Consistent marginals for the spin-3/2 Heisenberg chain

Each site n ∈ ℤ has a spin Sₙ of length 3/2 (ħ = 1), and

H = Σₙ Sₙ·Sₙ₊₁.

Bound the ground-state energy per site, e, by requiring a cluster's density matrix to look translation invariant.

Gaps and percentages come from the printed, rounded numbers.

On S₁…S₅, sharing each term equally among its copies gives

K = (1/4) (S₁·S₂ + S₂·S₃ + S₃·S₄ + S₄·S₅),

whose translates add up to H. The lowest sectors of K begin at −2.713 for total spin ½ (20 multiplets), −2.9296 for 3/2 (34) and −2.501 for 5/2 (36). So e ≥ −2.9296 (bounds are verified and rounded outwards). Averaged over translations, the true state has the same reduced density matrix (marginal) on S₁…S₄ and S₂…S₅, and minimizing ⟨K⟩ under that condition raises the bound to −2.8989. To see what matters, each row below requires one more operator to have the same mean on all its copies in the cluster. Each was picked for its gain and simplicity, from up to 13 tried at that step.

operator | copies' means in the previous optimal density matrix | e ≥ | part of the full gain so far
Sₙ·Sₙ₊₁ | −3.12, −2.74, −2.74, −3.12 | −2.8990 | 99.7%

The multipliers of these conditions add terms that cancel between translates. Rounded, they give the certificate

K′ = (1/6) S₁·S₂ + (1/3) S₂·S₃ + (1/3) S₃·S₄ + (1/6) S₄·S₅.

The lowest sectors of K′ begin at −2.741 for total spin ½, −2.8990 for 3/2 and −2.582 for 5/2. So e ≥ −2.8990. The full −2.8989 uses all the conditions, in a separate certificate.

Matrix-product states of bond dimension χ give e ≤ −2.718 (χ = 2), −2.798 (χ = 4), −2.822 (χ = 8), −2.827 (χ = 16) and −2.828 (χ = 32). The best product state found has −2.250, so the correlation energy is about 0.578. The table's three lower bounds impose no condition, equal means for the terms of H, and equal marginals. The gap from the third to −2.828 is given relative to the correlation energy.

cluster | states | no condition | terms of H | marginals | gap | time
S₁S₂ | 16 | −3.75 | −3.75 | −3.75 | 160% | 0.05 s
S₁S₂S₃ | 64 | −3 | −3 | −3 | 30% | 0.6 s
S₁…S₄ | 256 | −3.061 | −3 | −3 | 30% | 0.2 s
S₁…S₅ | 1024 | −2.9296 | −2.8990 | −2.8989 | 12% | 0.3 s
S₁…S₆ | 4096 | −2.952 | −2.899 | −2.8989 | 12% | 4 s

Hence −2.8989 ≤ e ≤ −2.828. The lower bound comes from the marginals on S₁…S₅, by a separate certificate that is not printed. On S₁…S₆, operators outside H close 0.1% of the gap left at −2.899.

uncertified mean | optimum on 5 spins | on 6 | trial state
Sₙ·Sₙ₊₁ | −2.899 | −2.899 | −2.828

The optimum has entropy 2.00 bits on S₁…S₅ but 2.47 on S₁…S₄, a drop that no translation-invariant state can have. On S₁…S₆ the drop is 2.0 bits.